Three-index conditions on a few orbitals: 1,2-dithiete (C₂H₂S₂) with S1–S2 at 3 Å, (10e, 9o)

The model geometry is planar C2v, with these bond lengths in Å: C1–C2 1.35; C1–S2, C2–S1 1.76; S1–S2 2.12; C1–H1, C2–H2 1.08. Angle: H1–C1–C2 132°. From there S1–S2 is set to 3 Å, with the other exactly given coordinates fixed. H is the Coulomb Hamiltonian of 10 electrons in the 9 natural orbitals of a ¹A₁ CASSCF/6-31G solution, with 18 inner orbitals (8 a₁, 1 a₂, 2 b₁, 7 b₂) kept full. This finite model is defined by its integrals in double precision, and its lower bounds say nothing about the continuum.

Orbitals (C2v labels; main atomic weights):
1 (a₂): π*(S1–S2); S 3p 93%
2 (a₁): σ(C–H); C 2p 42%, H 1s 39%
3 (b₂): σ(C–H); H 1s 44%, C 2p 37%
4 (b₁): π(C1–C2); C 2p 97%
5 (a₁): σ(S1–S2); S 3p 98%
6 (b₂): σ*(S1–S2); S 3p 98%
7 (a₂): π*(C1–C2); C 2p 93%
8 (a₁): σ*(C–H); H 1s 57%, C 2p 23%
9 (b₂): σ*(C–H); H 1s 54%, C 2p 24%

The determinant Φ with occupations |222220000⟩ lies at −871.6798 hartree. E is H's lowest singlet eigenvalue, in millihartree (mEh) from there, and −E will be called the correlation energy. On which orbitals must T1 and T2′ be imposed to mend the DQG lower bound?

Energy bounds are rounded outwards (lower ones down, upper ones up). The gaps and percentages that follow come from the printed numbers.

⟨H⟩ is linear in the one- and two-electron density matrices (the moments), so its minimum under conditions that every state obeys is a lower bound, here certified in interval arithmetic. The minimizing moments are called the optimum. With annihilators a, occupations n = a†a and their total N, ⟨B†B⟩ ≥ 0 for any linear combination B of monomials aa (D), a†a† (Q) or a†a (G). For aaa (T1) or a†aa (T2), the three-electron terms cancel in ⟨B†B + BB†⟩ ≥ 0. T2′ is ⟨B†B + CC†⟩ ≥ 0, where C is of type a†aa and B adds single annihilators to it. The moments are spin-invariant, and obey the sum rules ⟨X(N − 10)⟩ = ⟨XS_z⟩ = 0 for X = 1 or a†a.

Full CI (1,374 ¹A₁ functions) gives a state Ψ with the leading weights |222220000⟩ 0.701, |222202000⟩ 0.231, |222020200⟩ 0.033, |222002200⟩ 0.012, |211220011⟩ 0.0055, |211202011⟩ 0.0018 and occupations 1.997, 1.982, 1.981, 1.904, 1.502, 0.500, 0.098, 0.019, 0.018. Ψ proves E ≤ −155.616 and is numerically exact, so a lower bound's gap to that is its own slack. DQG gives E ≥ −165.13 in 0.6 s, a gap of 9.514 mEh, or 6.1% of the correlation energy.

Restricted to k orbitals, T1 and T2′ are matrices with one row for each operator, or k(2k² − k + 1) spin-adapted rows. The DQG optimum, with (uncertified) occupations 1.978, 1.979, 1.977, 1.891, 1.522, 0.503, 0.107, 0.023, 0.021, violates them by over 10⁻⁵ on 7 of the 36 pairs, 56 of the 84 triples and 120 of the 126 quadruples of orbitals. An eigenvalue is the least value of a condition's mean square over B with coefficients of norm 1. Each line below adds the conditions on one of the most violated sets to DQG, or on all sets of a size at once, as separate matrices.
orbitals | rows | lowest eigenvalue | E ≥ | DQG gap closed
{4,7} | 14 | −0.0018 | −165.06 | 0.7%
{1,9} | 14 | −0.0016 | −165.12 | 0.1%
{1,6,7} | 48 | −0.0076 | −165.05 | 0.8%
{1,4,7} | 48 | −0.0062 | −164.46 | 7.0%
{4,6,7} | 48 | −0.0036 | −164.99 | 1.5%
{4,5,6,7} | 116 | −0.016 | −164.40 | 7.7%
{1,4,6,7} | 116 | −0.0095 | −164.41 | 7.6%
{1,3,6,7} | 116 | −0.0087 | −165.04 | 0.9%
{1,6,7,9} | 116 | −0.0081 | −165.03 | 1.1%
all pairs | 504 | – | −165.03 | 1.1%
all triples | 4032 | – | −164.14 | 10%

Now grow the best of those quadruples, 4 [π(C1–C2)], 5 [σ(S1–S2)], 6 [σ*(S1–S2)] and 7 [π*(C1–C2)], by adding each time the orbital that exposes the lowest eigenvalue. The DQG optimum violates T1 on the set. Take B₁ = a₇↑a₅↓a₅↑ and B₂ = a₆↑a₅↓a₄↑ (braces are anticommutators).
rounded mean of | Ψ | DQG
{B₁†, B₁} = n₅↑n₅↓n₇↑ + (1−n₅↑)(1−n₅↓)(1−n₇↑) = 1 − n₅↑ − n₅↓ − n₇↑ + n₅↑n₅↓ + n₅↑n₇↑ + n₅↓n₇↑ | 0.2714 | 0.2668
{B₂†, B₂} = n₄↑n₅↓n₆↑ + (1−n₄↑)(1−n₅↓)(1−n₆↑) | 0.0016 | 0.0017
{B₁†, B₂} = [n₅↓ + (1−n₅↓)]a†₅↑a†₇↑a₆↑a₄↑ = a†₅↑a†₇↑a₆↑a₄↑ | −0.0111 | −0.0337
In the last column the cross term's size exceeds the Cauchy–Schwarz limit √(0.2668×0.0017) = 0.0213. For B = B₁ + 6B₂, ⟨B†B + BB†⟩ = 0.2668 + 36×0.0017 − 12×0.0337 = −0.0764, against 0.1958 in Ψ.
The DQG optimum violates T2′ on the set. Take B₁ = a†₅↓a₄↓a₄↑ and B₂ = a†₆↓a₇↓a₄↑.
rounded mean of | Ψ | DQG
{B₁†, B₁} = n₄↑n₄↓(1−n₅↓) + (1−n₄↑)(1−n₄↓)n₅↓ = n₅↓ + n₄↑n₄↓ − n₄↑n₅↓ − n₄↓n₅↓ | 0.269 | 0.261
{B₂†, B₂} = n₄↑(1−n₆↓)n₇↓ + (1−n₄↑)n₆↓(1−n₇↓) | 0.003 | −0.002
{B₁†, B₂} = [n₄↑ + (1−n₄↑)]a†₄↓a†₆↓a₇↓a₅↓ = a†₄↓a†₆↓a₇↓a₅↓ | −0.011 | −0.034
The last column's −0.002 for B₂ is already impossible, and the cross term makes it worse. For B = B₁ + 5B₂, ⟨B†B + BB†⟩ = 0.261 − 25×0.002 − 10×0.034 = −0.129, against 0.234 in Ψ. With 116 rows on {4,5,6,7} (0.6 s), E ≥ −164.40: 7.7% of the DQG gap is closed.

Adding orbital 1, 2, 3, 8 or 9 would expose an eigenvalue of −0.0084, −0.0027, −0.0039, −0.0026 or −0.0071, so 1 [π*(S1–S2)] is next. The previous optimum violates T1 on the enlarged set. Take B₁ = a₄↓a₄↑a₁↑ and B₂ = a₇↓a₇↑a₁↑.
rounded mean of | Ψ | optimum
{B₁†, B₁} = n₁↑n₄↑n₄↓ + (1−n₁↑)(1−n₄↑)(1−n₄↓) = 1 − n₁↑ − n₄↑ − n₄↓ + n₁↑n₄↑ + n₁↑n₄↓ + n₄↑n₄↓ | 0.9480 | 0.9451
{B₂†, B₂} = n₁↑n₇↑n₇↓ + (1−n₁↑)(1−n₇↑)(1−n₇↓) | 0.0465 | 0.0441
{B₁†, B₂} = [n₁↑ + (1−n₁↑)]a†₄↑a†₄↓a₇↓a₇↑ = a†₄↑a†₄↓a₇↓a₇↑ | −0.2071 | −0.2092
In the last column the cross term's size exceeds the Cauchy–Schwarz limit √(0.9451×0.0441) = 0.2042. For B = B₁ + 4B₂, ⟨B†B + BB†⟩ = 0.9451 + 16×0.0441 − 8×0.2092 = −0.0229, against 0.0352 in Ψ.
The previous optimum violates T2′ on the enlarged set. Take B₁ = a†₇↓a₄↑a₁↑ and B₂ = a†₄↓a₇↑a₁↑.
rounded mean of | Ψ | optimum
{B₁†, B₁} = n₁↑n₄↑(1−n₇↓) + (1−n₁↑)(1−n₄↑)n₇↓ = n₇↓ + n₁↑n₄↑ − n₁↑n₇↓ − n₄↑n₇↓ | 0.9483 | 0.9473
{B₂†, B₂} = n₁↑(1−n₄↓)n₇↑ + (1−n₁↑)n₄↓(1−n₇↑) | 0.0470 | 0.0439
{B₁†, B₂} = −[n₁↑ + (1−n₁↑)]a†₄↑a†₄↓a₇↓a₇↑ = −a†₄↑a†₄↓a₇↓a₇↑ | 0.2071 | 0.2092
In the last column the cross term's size exceeds the Cauchy–Schwarz limit √(0.9473×0.0439) = 0.2039. For B = B₁ − 4B₂, ⟨B†B + BB†⟩ = 0.9473 + 16×0.0439 − 8×0.2092 = −0.0239, against 0.0435 in Ψ. With 230 rows on {1,4,5,6,7} (1 s), E ≥ −163.64: 16% of the DQG gap is closed.

Adding orbital 2, 3, 8 or 9 would expose an eigenvalue of −0.0041, −0.0064, −0.0045 or −0.0073, so 9 [σ*(C–H)] is next. The previous optimum violates T1 on the enlarged set. Take B₁ = a₉↑a₅↑a₁↑ and B₂ = a₇↑a₄↑a₁↑.
rounded mean of | Ψ | optimum
{B₁†, B₁} = n₁↑n₅↑n₉↑ + (1−n₁↑)(1−n₅↑)(1−n₉↑) = 1 − n₁↑ − n₅↑ − n₉↑ + n₁↑n₅↑ + n₁↑n₉↑ + n₅↑n₉↑ | 0.0068 | 0.0057
{B₂†, B₂} = n₁↑n₄↑n₇↑ + (1−n₁↑)(1−n₄↑)(1−n₇↑) | 0.0013 | 0.0000
{B₁†, B₂} = [n₁↑ + (1−n₁↑)]a†₅↑a†₉↑a₇↑a₄↑ = a†₅↑a†₉↑a₇↑a₄↑ | 0.0000 | −0.0036
In the last column B₂ has a mean square of about zero, which by Cauchy–Schwarz leaves no room for such a cross term. For B = B₁ + 2B₂, ⟨B†B + BB†⟩ = 0.0057 + 4×0.0000 − 4×0.0036 = −0.0087, against 0.0120 in Ψ.
The previous optimum violates T2′ on the enlarged set. Take B₁ = a†₅↓a₇↑a₄↑ and B₂ = a†₅↓a₉↑a₅↑.
rounded mean of | Ψ | optimum
{B₁†, B₁} = n₄↑(1−n₅↓)n₇↑ + (1−n₄↑)n₅↓(1−n₇↑) = n₅↓ − n₄↑n₅↓ + n₄↑n₇↑ − n₅↓n₇↑ | 0.0012 | 0.0016
{B₂†, B₂} = n₅↑(1−n₅↓)n₉↑ + (1−n₅↑)n₅↓(1−n₉↑) | 0.0008 | 0.0013
{B₁†, B₂} = [(1−n₅↓) + n₅↓]a†₄↑a†₇↑a₉↑a₅↑ = a†₄↑a†₇↑a₉↑a₅↑ | 0.0000 | −0.0036
In the last column the cross term's size exceeds the Cauchy–Schwarz limit √(0.0016×0.0013) = 0.0014. For B = B₁ + B₂, ⟨B†B + BB†⟩ = 0.0016 + 0.0013 − 2×0.0036 = −0.0043, against 0.0020 in Ψ. With 402 rows on {1,4,5,6,7,9} (1.2 s), E ≥ −163.28: 19% of the DQG gap is closed.

Adding orbital 2, 3 or 8 would expose an eigenvalue of −0.0052, −0.0085 or −0.0053, so 3 [σ(C–H)] is next. With 644 rows on {1,3,4,5,6,7,9} (2.3 s), E ≥ −162.71: 25% of the DQG gap is closed.

Adding orbital 2 or 8 would expose an eigenvalue of −0.0068 or −0.0091, so 8 [σ*(C–H)] is next. With 968 rows on {1,3,4,5,6,7,8,9} (4.8 s), E ≥ −160.70: 47% of the DQG gap is closed.

Orbital 2 [σ(C–H)] comes last. With 1,386 rows on {1,2,3,4,5,6,7,8,9} (9.6 s), E ≥ −155.872: 97% of the DQG gap is closed, and 0.256 mEh (0.16% of the correlation energy) is left.

Leaving one orbital out loses part of the full gain, from DQG to T1 and T2′ on all orbitals:
orbital | occupation in Ψ | E ≥ | share of the full gain lost
1 [π*(S1–S2)] | 1.997 | −158.32 | 26%
2 [σ(C–H)] | 1.982 | −160.70 | 52%
3 [σ(C–H)] | 1.981 | −160.92 | 55%
4 [π(C1–C2)] | 1.904 | −161.59 | 62%
5 [σ(S1–S2)] | 1.502 | −158.52 | 29%
6 [σ*(S1–S2)] | 0.500 | −158.38 | 27%
7 [π*(C1–C2)] | 0.098 | −162.23 | 69%
8 [σ*(C–H)] | 0.019 | −160.27 | 48%
9 [σ*(C–H)] | 0.018 | −160.19 | 47%